Casimir bounds for spins 1 on a trivalent cage of 2 triangles, 2 quadrilaterals and 2 pentagons

All 8 sites have spin s = 1. H = Σ J Sᵢ·Sⱼ over 12 bonds:
J = 2 on 3–4
J = 1 on 1–2, 1–3, 1–6, 2–3, 2–7, 4–5, 4–8, 5–6, 5–8, 6–7, 7–8
Bound E₀, the lowest of its 6561 energies, by splitting H into solvable pieces.

Bounds are rounded outwards (lower ones down, upper ones up). Gaps, the slack and its shares come from the printed numbers.

If H is a sum of pieces, E₀ is at least the sum of their lowest eigenvalues. S(A) sums the spins on the sites A, so S(A)² = Σ s(s+1) + 2Σ Sᵢ·Sⱼ. Two such spins of sizes a and b, coupled to c (written a ⊗ b → c), have S(A)·S(B) = [c(c+1) − a(a+1) − b(b+1)]/2. Images are under the 4 symmetries generated by (1 2)(5 8)(6 7) and (1 5)(2 8)(3 4).

Minimizing each bond, E₀ ≥ −11×1×(1 + 1) − 2×1×(1 + 1) = −26. That would need S₁·S(2,3,6) = −3×2 = −6, below its minimum −4.

A star is a site with some of its neighbours. A linear program shares the couplings among stars:
  S₃·S(1,2,4) ≥ −1×(3 + 1) = −4; likewise S₄·S(3,5,8)
  0.5 S₆·S(1,5,7) ≥ −0.5×1×(3 + 1) = −2; likewise S₇·S(2,6,8)
  0.5 S₁·S(2,6) ≥ −0.5×1×(2 + 1) = −1.5; likewise S₂·S(1,7), S₅·S(6,8) and S₈·S(5,7)
Pairs in several pieces get their full J: 2×0.5 = 1 on 1–2, 1–6, 6–7; 2×1 = 2 on 3–4 (and pairs equivalent by symmetry). So E₀ ≥ −2×4 − 2×2 − 4×1.5 = −18. No weights do better: ⟨Sᵢ·Sⱼ⟩ = −2 on 1–2, 3–4, 5–8, 6–7; −1 on 1–3, 1–6, 2–3, 2–7, 4–5, 4–8, 5–6, 7–8 obeys all such inequalities at this energy. But it makes S(1,2,3)² = 6 + 2×(−2 − 2×1) = −2, below its minimum 0.

Adding triangles:
  0.5 S₆·S(1,5,7) ≥ −0.5×1×(3 + 1) = −2; likewise S₇·S(2,6,8)
  0.5 S(1,2,3)² ≥ 0; likewise S(4,5,8)²
  0.5 S₆·S(1,5) ≥ −0.5×1×(2 + 1) = −1.5; likewise S₇·S(2,8)
  2 S₃·S₄ ≥ −2×1×(1 + 1) = −4
Pairs in several pieces get their full J: 2×0.5 = 1 on 1–6, 6–7 (and pairs equivalent by symmetry). Subtract the squares' s(s+1) terms, 3×2 = 6. So E₀ ≥ −2×2 − 2×1.5 − 4 − 6 = −17. Bicliques such as S(1,7)·S(2,6) gain nothing.

S(A)², S(B)² and S(A)·S(B) commute, so mixed pieces are solvable too, bonded or not:
  0.33 S(1,3)·S(2,4,6) + 0.33 S(1,3)² + 0.055 S(2,4,6)² is least at 2 ⊗ 3 → 1: 0.33×(−8) + 0.33×6 + 0.055×12 = 0 [4 images]
  −0.41 S₃·S(5,6,7,8) + 0.17 S(5,6,7,8)² is least at 1 ⊗ 1 → 2: −0.41×1 + 0.17×2 = −0.07 [2 images]
  −0.03 S₁·S(4,5,7) + 0.005 S(4,5,7)² is least at 1 ⊗ 3 → 4: −0.03×3 + 0.005×12 = −0.03 [4 images]
  −0.04 S(3,4)·S(6,7) + 0.34 S(3,4)² is least at 0 ⊗ 2 → 2: −0.04×0 + 0.34×0 = 0
  0.16 S₆·S(1,5,7) ≥ −0.16×1×(3 + 1) = −0.64; likewise S₇·S(2,6,8)
  0.17 S₆·S(1,5) + 0.03 S(1,5)² is least at 1 ⊗ 2 → 1: 0.17×(−3) + 0.03×6 = −0.33 [2 images]
  −0.43 S₁·S₇ ≥ −0.43×1×1 = −0.43; likewise S₂·S₆, S₅·S₇ and S₆·S₈
Pairs in several pieces get their full J: 0.34 + 2×0.33 = 1 on 1–2; 0.66 + 0.33 + 0.01 = 1 on 1–3; 0.33 + 0.11 − 0.03 − 0.41 = 0 on 1–4; 0.06 − 2×0.03 = 0 on 1–5; 0.34 + 0.33 + 0.17 + 0.16 = 1 on 1–6; 0.34 + 0.11 + 0.01 − 0.03 − 0.43 = 0 on 1–7; 0.68 + 4×0.33 = 2 on 3–4; 0.33 + 0.11 + 0.01 − 0.04 − 0.41 = 0 on 3–6; 2×0.34 + 2×0.16 = 1 on 6–7 (and pairs equivalent by symmetry). Subtract the squares' s(s+1) terms, 5.52×2 = 11.04. So E₀ ≥ −2×0.07 − 4×0.03 − 2×0.64 − 2×0.33 − 4×0.43 − 11.04 = −14.96.

Any state's mean energy bounds E₀ from above. A collinear state with 2, 3, 6, 8 down frustrates 2–3, 4–5 and gives −2 − 9×1 + 2×1 = −9. In a coupled state Sᵢ acts as gᵢS(A) (projection theorem), with g = 1 at first. Joining A to B adds the energy K times the product S(A)·S(B), where K = Σ J gᵢgⱼ over the bonds between them:
  Align S(1,7) to 2: g = 1/2.
  Align S(6,8) to 2: g = 1/2.
  S₅ with S(6,8), 1 ⊗ 2 → 1: product (2 − 2 − 6)/2 = −3, K = 2×1×(1/2) = 1, energy −3; g scales by (2 − 3)/2 = −1/2 and 3/2.
  S₃ with S₄, 1 ⊗ 1 → 0: product (0 − 2 − 2)/2 = −2, K = 2, energy −4.
  S₂ with S(5,6,8), 1 ⊗ 1 → 2: product (6 − 2 − 2)/2 = 1, K = 0, energy 0; g scales by 1/2 and 1/2.
  S(1,7) with S(2,5,6,8), 2 ⊗ 2 → 0: product (0 − 6 − 6)/2 = −6, K = 2×1×(1/2)×(1/2) + 3×1×(3/8)×(1/2) = 1.0625, energy −6.375.
So E₀ ≤ −3 − 4 − 6.375 = −13.375, with S = 0.

method | certified E₀ | relative gap to −14.078
12 bonds | ≥ −26.000 | 85%
+ 32 stars | ≥ −18.000 | 28%
+ 2 triangles | ≥ −17.000 | 21%
+ 2 bicliques | ≥ −17.000 | 21%
19 pieces as above | ≥ −14.960 | 6.3%
best mixed pieces found (<0.1 s) | ≥ −14.877 | 5.7%
SDP, ⟨O†O⟩ ≥ 0 for O linear in the spins (10 moments, <0.1 s) | ≥ −19.321 | 37%
SDP, O quadratic (128 moments, <0.1 s) | ≥ −14.290 | 1.5%
collinear | ≤ −9.000 | 36%
coupled | ≤ −13.375 | 5.0%
diagonalization (blocks ≤ 280, <0.1 s) | −14.079 to −14.078 | 0

Uncertified ⟨Sᵢ·Sⱼ⟩, averaged over images, in the ground state (coupled state in brackets): −1.391 (−1.500) on 1–2, −0.246 (0.000) on 1–3, −1.329 (−1.313) on 1–6, −1.883 (−2.000) on 3–4, −1.232 (−1.125) on 6–7. The last split's slack, −14.078 + 14.96 = 0.882, divides among its pieces by how far their means in that state (from unrounded correlations) exceed their minima:
piece | mean | minimum | share with images
0.33 S(1,3)·S(2,4,6) + 0.33 S(1,3)² + 0.055 S(2,4,6)² | 0.075 | 0 | 34%
−0.41 S₃·S(5,6,7,8) + 0.17 S(5,6,7,8)² | 0.06 | −0.07 | 29%
0.17 S₆·S(1,5) + 0.03 S(1,5)² | −0.281 | −0.33 | 11%
−0.04 S(3,4)·S(6,7) + 0.34 S(3,4)² | 0.081 | 0 | 9%
−0.43 S₁·S₇ | −0.410 | −0.43 | 9%
0.16 S₆·S(1,5,7) | −0.622 | −0.64 | 4%
−0.03 S₁·S(4,5,7) + 0.005 S(4,5,7)² | −0.0230 | −0.03 | 3%
Rounding makes the shares total 99%.

Diagonalization finds S = 0 for the ground state. It puts other total spins, led by 1, above −13.399, so at least 0.679 higher.